Delsarte–Yudin bounds for 78 pure states on ℂP³ with the Yukawa repulsion exp(−2r)/r

N = 78 pure states of a system with 4 levels act as classical particles. Unit vectors x and y have the distance r = √(1 − |⟨x,y⟩|²). The energy E sums exp(−2r)/r over all 3003 pairs, and E₀ is its minimum.

Bounds are rounded outwards (lower ones down, upper ones up). Gaps come from the printed bounds, and shares of the gap are rounded so that they add up.

Write exp(−2r)/r as f(t), with t = |⟨x,y⟩|². The zonal polynomials of ℂP³ are P₁ = (4t − 1)/3, P₂ = (15t² − 10t + 1)/6, P₃ = (56t³ − 63t² + 18t − 1)/10, P₄ = (210t⁴ − 336t³ + 168t² − 28t + 1)/15, … By the addition theorem, each structure factor S_k = 1 + (1/39) Σ_pairs P_k(t) is a sum of squares. For h = Σ c_k P_k,
E = 3042 c₀ − 39 h(1) + Σ_pairs (f − h) + 39 Σ_(k≥1) c_k S_k,
so E₀ ≥ 3042 c₀ − 39 h(1) if h ≤ f and c₁, c₂, … ≥ 0.

Where should h touch f? The uniform moments are ⟨t^j⟩ = 1/4, 1/10, 1/20, 1/35, … If S₁ to S_m vanished, a particle's 77 partners would have Σ t^j = 78⟨t^j⟩ − 1 = 37/2, 34/5, 29/10, 43/35, … up to j = m. Rule m, the Gauss or Radau quadrature for these sums, puts w partners at each root t of a polynomial. As f's derivatives are nonnegative, its Hermite interpolant there is an h ≤ f. Each has c_k ≥ 0, and proves E₀ ≥ 39 Σ w f. The last column is the rule's own 1 + Σ w P_(m+1)(t), which no real configuration can make negative. All entries are calculated from the unrounded t and w.
m | polynomial | t (w) | f(t) | lower bound | S_(m+1)
1 | 154t − 37 | 0.240 (77) | 0.2007 | 602.7 | −5.9
2 | t(185t − 68) | 0 (26.67), 0.368 (50.33) | 0.1353, 0.2563 | 643.8 | −2.2
3 | 465t² − 250t + 19 | 0.092 (44.7), 0.446 (32.3) | 0.1560, 0.3032 | 653.83 | 0.74
At m = 4, the rule has a root outside (0, 1). Rule 3 has S₅ = 2.6, S₆ = −0.042, S₇ = 0.93, S₈ = 1.4, S₉ = 0.86.

For an explicit h of degree 3, round the nodes to 0.1, 0.1, 0.45, 0.45 (doubled where h is tangent). Calculated unrounded and shown to 5 decimals, f's divided differences are
order 0: 0.15807, 0.15807, 0.30595, 0.30595
order 1: 0.25444, 0.42251, 0.69069
order 2: 0.48019, 0.76622
order 3: 0.81723
h = 0.15807 + 0.25444(t − 0.1) + 0.48019(t − 0.1)² + 0.81723(t − 0.1)²(t − 0.45)
= 0.13375 + 0.24013t − 0.05101t² + 0.81723t³
= 0.22955 + 0.41727 P₁ + 0.34735 P₂ + 0.14593 P₃.
Here f − h = (t − 0.1)²(t − 0.45)² f⁽⁴⁾(ξ)/24 ≥ 0, h(1) = 1.1401 and E₀ ≥ 653.8.

Rule 3 violates S₆ ≥ 0. Linear programs go further, with h ≤ f proved in interval arithmetic.
degree | k > 3 held at S_k ≈ 0 | nearest shells t (w) with w ≥ 0.01, uncertified | lower bound | next S_k ≤ −0.002 (k ≤ 16) | seconds
6 | 6 | 0 (0.47), 0.093 (44.35), 0.446 (32.18) | 653.86 | – | 0.05

The best of 1000 numerical descents has, numerically, 78 inequivalent sites, with t from 2×10⁻⁶ to 0.564. Its verified energy gives 653.86 ≤ E₀ ≤ 655.12. Random positions average 711.53, so the correlation energy (the amount that the upper bound saves) is 56.41. Relative to the correlation energy, the gap is 93% at degree 1, 20% at 2, 2.3% at 3 and 2.2% at 6.

Of the remaining gap of 1.26, Σ (f − h) supplies 64.6% (all shares are uncertified, and from unrounded values). Here the trial's pairs are assigned to the relaxed optimum's nearest shell in t:
r | partners, relaxed | partners, trial | share of gap
0.744 | 32.2 | 31.15 | 47.9%
0.952 | 44.3 | 37.38 | 15.3%
1.000 | 0.47 | 8.46 | 1.4%
The S_k supply 35.4%. Forbidding P_k at degree 6 adds the last column to the relative gap. A 0 means zero within the solvers' tolerance.
k | c_k | relaxed S_k | trial S_k | share of gap | loss
1 | 0.414 | 0 | 4.2×10⁻⁵ | under 0.1% | 367%
2 | 0.340 | 0 | 0.0010 | 1.1% | 83%
3 | 0.134 | 0 | 0.014 | 5.8% | 16%
4 | 0 | 0.75 | 1.1 | 0% | 0
5 | 0 | 2.5 | 1.7 | 0% | 0
6 | 0.0145 | 0 | 0.63 | 28.5% | 0.042%

No slack term can exceed the gap, so a ground state has every r ≥ 0.26 (by interval bounds on the last f − h; the trial's least is 0.660) and S₁ ≤ 1.26/(39c₁) ≤ 0.079.